Ising trimerized chain, with J₁, J₂, J₃, J₄ and h

Each cell of an infinite trimerized chain has spins a, b and c, each ±1. A prime marks a spin of the previous cell. The energy is the sum over cells of w = J₁(ab + bc) + J₂ac′ + J₃ac + J₄(aa′ + bb′ + cc′) − h(a + b + c). Bound the least energy per cell, E₀, over all sequences, for (J₁, J₂, J₃, J₄, h) = (3, −3, 1, 2, 4), (2, −2, 5, 3, 3) and (−8, 9, 3, 2, 6).

A sequence is a walk v → v′ on 8 states, the last cell, and w(x) is the cost of appending x. For any function u, u(v′) − u(v) telescopes, so E₀ ≥ min [w + u(v′) − u(v)] over all steps. Any cycle's mean cost is an upper bound, and the best u reaches the minimum mean cycle.

For (3, −3, 1, 2, 4), no step is cheaper than appending −++ to +−−, so E₀ ≥ −3 − 1 − 6 − 4 = −14. Howard's policy iteration chooses one step p from each state, at first the cheapest. It keeps the best cycle, reroutes the states that miss it, and solves u(v) = w − (cycle mean) + u(v′) along p. The next round takes the steps of least w + u(v′). The table gives each round's p, after rerouting, and its u.

v | w(+++) | w(++−) | w(+−+) | w(+−−) | w(−++) | w(−+−) | w(−−+) | w(−−−) | p₁ | u₁
+++ | −2 | −6 | −10 | −2 | 0 | 0 | 4 | 16 | +−+ | 8/3
++− | 0 | 4 | −8 | 8 | −10 | −2 | −6 | 14 | −++ | 0
+−+ | −6 | −10 | −6 | 2 | −4 | −4 | 8 | 20 | ++− | 4/3
+−− | −4 | 0 | −4 | 12 | −14 | −6 | −2 | 18 | −++ | −4
−++ | −6 | −10 | −14 | −6 | 4 | 4 | 8 | 20 | +−+ | −4/3
−+− | −4 | 0 | −12 | 4 | −6 | 2 | −2 | 18 | +−+ | 2/3
−−+ | −10 | −14 | −10 | −2 | 0 | 0 | 12 | 24 | ++− | −8/3
−−− | −8 | −4 | −8 | 8 | −10 | −2 | 2 | 22 | −++ | 0

Round 1: repeating (−++ +−+ ++−) gives E₀ ≤ −34/3. Take u = u₁. Then no excess Δ = w + u(v′) − u(v) + 34/3 is negative:

v | u | Δ(+++) | Δ(++−) | Δ(+−+) | Δ(+−−) | Δ(−++) | Δ(−+−) | Δ(−−+) | Δ(−−−)
+++ | 8/3 | 28/3 | 8/3 | 0 | 8/3 | 22/3 | 28/3 | 10 | 74/3
++− | 0 | 14 | 46/3 | 14/3 | 46/3 | 0 | 10 | 8/3 | 76/3
+−+ | 4/3 | 20/3 | 0 | 16/3 | 8 | 14/3 | 20/3 | 46/3 | 30
+−− | −4 | 14 | 46/3 | 38/3 | 70/3 | 0 | 10 | 32/3 | 100/3
−++ | −4/3 | 28/3 | 8/3 | 0 | 8/3 | 46/3 | 52/3 | 18 | 98/3
−+− | 2/3 | 28/3 | 32/3 | 0 | 32/3 | 10/3 | 40/3 | 6 | 86/3
−−+ | −8/3 | 20/3 | 0 | 16/3 | 8 | 38/3 | 44/3 | 70/3 | 38
−−− | 0 | 6 | 22/3 | 14/3 | 46/3 | 0 | 10 | 32/3 | 100/3

Δ vanishes along +−+ → ++− → −++ → +−+, which repeats (++− −++ +−+), so E₀ = (3J₂ − 2J₁ − J₃ − 3J₄ − 3h)/3 = −34/3. No other cycle ties. A cheapest fault, …(++− −++ +−+) ++− −++ ++− −++ +−+ (++− −++ +−+)…, pays 8/3 on −++ → ++−. Now vary h ≥ 0 alone. As E₀ is concave, certificates at the crossings and limits (not shown) prove the whole table.

a ground state | E₀ | range
(++− −−+) | −10 | 0 ≤ h ≤ 8/3
(++− −++ +−+) | (−22 − 3h)/3 | 8/3 ≤ h ≤ 22/3
(+++ +−+) | −2h | 22/3 ≤ h ≤ 10
(+++) | 10 − 3h | h ≥ 10

For (2, −2, 5, 3, 3), no step is cheaper than appending −++ to +−−, so E₀ ≥ −2 − 5 − 9 − 3 = −19.

v | w(+++) | w(++−) | w(+−+) | w(+−−) | w(−++) | w(−+−) | w(−−+) | w(−−−) | p₁ | u₁ | p₂ | u₂
+++ | 7 | −7 | −1 | −7 | −3 | 3 | −3 | 11 | ++− | 6 | +−− | 9
++− | 5 | 3 | −3 | 3 | −13 | 5 | −13 | 13 | −++ | 0 | −−+ | 0
+−+ | 1 | −13 | 5 | −1 | −9 | −3 | 3 | 17 | ++− | 0 | ++− | 3
+−− | −1 | −3 | 3 | 9 | −19 | −1 | −7 | 19 | −++ | −6 | −++ | 0
−++ | 1 | −13 | −7 | −13 | 3 | 9 | 3 | 17 | ++− | 0 | ++− | 3
−+− | −1 | −3 | −9 | −3 | −7 | 11 | −7 | 19 | +−+ | 4 | −−+ | 6
−−+ | −5 | −19 | −1 | −7 | −3 | 3 | 9 | 23 | ++− | −6 | ++− | −3
−−− | −7 | −9 | −3 | 3 | −13 | 5 | −1 | 25 | −++ | 0 | −++ | 6

Gaps are relative to the full range of the energy per cell, from the minimum to the maximum mean cycle, 41.
Round 1: repeating (−++ ++−) gives E₀ ≤ −13. A worst step, +++ → +−−, gives E₀ ≥ −7 − 6 − 6 = −19, a gap of 15%.
Round 2: repeating (−−+ ++−) gives E₀ ≤ −16. Take u = u₂. Then no excess Δ = w + u(v′) − u(v) + 16 is negative:

v | u | Δ(+++) | Δ(++−) | Δ(+−+) | Δ(+−−) | Δ(−++) | Δ(−+−) | Δ(−−+) | Δ(−−−)
+++ | 9 | 23 | 0 | 9 | 0 | 7 | 16 | 1 | 24
++− | 0 | 30 | 19 | 16 | 19 | 6 | 27 | 0 | 35
+−+ | 3 | 23 | 0 | 21 | 12 | 7 | 16 | 13 | 36
+−− | 0 | 24 | 13 | 22 | 25 | 0 | 21 | 6 | 41
−++ | 3 | 23 | 0 | 9 | 0 | 19 | 28 | 13 | 36
−+− | 6 | 18 | 7 | 4 | 7 | 6 | 27 | 0 | 35
−−+ | −3 | 23 | 0 | 21 | 12 | 19 | 28 | 25 | 48
−−− | 6 | 12 | 1 | 10 | 13 | 0 | 21 | 6 | 41

Δ vanishes along −−+ → ++− → −−+, which repeats (++− −−+), so E₀ = J₂ − J₃ − 3J₄ = −16. The only other such cycle, (+−− −++), shares no state with it, so there is no residual entropy. Now vary h ≥ 0 alone.

a ground state | E₀ | range
(++− −−+) | −16 | 0 ≤ h ≤ 6
(++− −++) | −10 − h | 6 ≤ h ≤ 13
(+++) | 16 − 3h | h ≥ 13

For (−8, 9, 3, 2, 6), no step is cheaper than appending +++ to −−−, so E₀ ≥ −16 − 9 + 3 − 6 − 18 = −46.

v | w(+++) | w(++−) | w(+−+) | w(+−−) | w(−++) | w(−+−) | w(−−+) | w(−−−) | p₁ | u₁ | p₂ | u₂ | p₃ | u₃
+++ | −16 | 2 | 24 | 10 | −16 | 14 | −8 | −10 | +++ | 0 | −−− | 0 | −−− | 0
++− | −38 | −12 | 2 | −4 | −2 | 36 | 6 | 12 | +++ | −22 | +++ | −10 | +++ | −10
+−+ | −20 | −2 | 28 | 14 | −20 | 10 | −4 | −6 | +++ | −4 | −−− | 4 | −−− | 4
+−− | −42 | −16 | 6 | 0 | −6 | 32 | 10 | 16 | +++ | −26 | +++ | −14 | +++ | −14
−++ | −20 | −2 | 20 | 6 | −12 | 18 | −4 | −6 | +++ | −4 | −−− | 4 | −−− | 4
−+− | −42 | −16 | −2 | −8 | 2 | 40 | 10 | 16 | +++ | −26 | +++ | −14 | +++ | −14
−−+ | −24 | −6 | 24 | 10 | −16 | 14 | 0 | −2 | +++ | −8 | −−− | 8 | +++ | 4
−−− | −46 | −20 | 2 | −4 | −2 | 36 | 14 | 20 | +++ | −30 | +++ | −18 | +++ | −18

Gaps are relative to the full range, 68.
Round 1: repeating (+++) gives E₀ ≤ −16. The worst step, +++ → −−−, gives E₀ ≥ −10 − 30 = −40, a gap of 35%.
Round 2: repeating (−−− +++) gives E₀ ≤ −28. The worst step, −−+ → +++, gives E₀ ≥ −24 − 8 = −32, a gap of 5.9%.
Round 3: repeating (−−− +++) gives E₀ ≤ −28. Take u = u₃. Then no excess Δ = w + u(v′) − u(v) + 28 is negative:

v | u | Δ(+++) | Δ(++−) | Δ(+−+) | Δ(+−−) | Δ(−++) | Δ(−+−) | Δ(−−+) | Δ(−−−)
+++ | 0 | 12 | 20 | 56 | 24 | 16 | 28 | 24 | 0
++− | −10 | 0 | 16 | 44 | 20 | 40 | 60 | 48 | 32
+−+ | 4 | 4 | 12 | 56 | 24 | 8 | 20 | 24 | 0
+−− | −14 | 0 | 16 | 52 | 28 | 40 | 60 | 56 | 40
−++ | 4 | 4 | 12 | 48 | 16 | 16 | 28 | 24 | 0
−+− | −14 | 0 | 16 | 44 | 20 | 48 | 68 | 56 | 40
−−+ | 4 | 0 | 8 | 52 | 20 | 12 | 24 | 28 | 4
−−− | −18 | 0 | 16 | 52 | 28 | 48 | 68 | 64 | 48

Δ vanishes along −−− → +++ → −−−, which repeats (+++ −−−), so E₀ = 2J₁ − J₂ + J₃ − 3J₄ = −28. No other cycle ties. A cheapest fault, …(+++ −−−) +++ +++ −−− (+++ −−−)…, pays 12 on +++ → +++. Now vary J₃ alone.

a ground state | E₀ | range
(+++ −−−) | J₃ − 31 | J₃ ≤ 10
(+++ −++ ++−) | (−53 − J₃)/3 | 10 ≤ J₃ ≤ 13
(++−) | −9 − J₃ | J₃ ≥ 13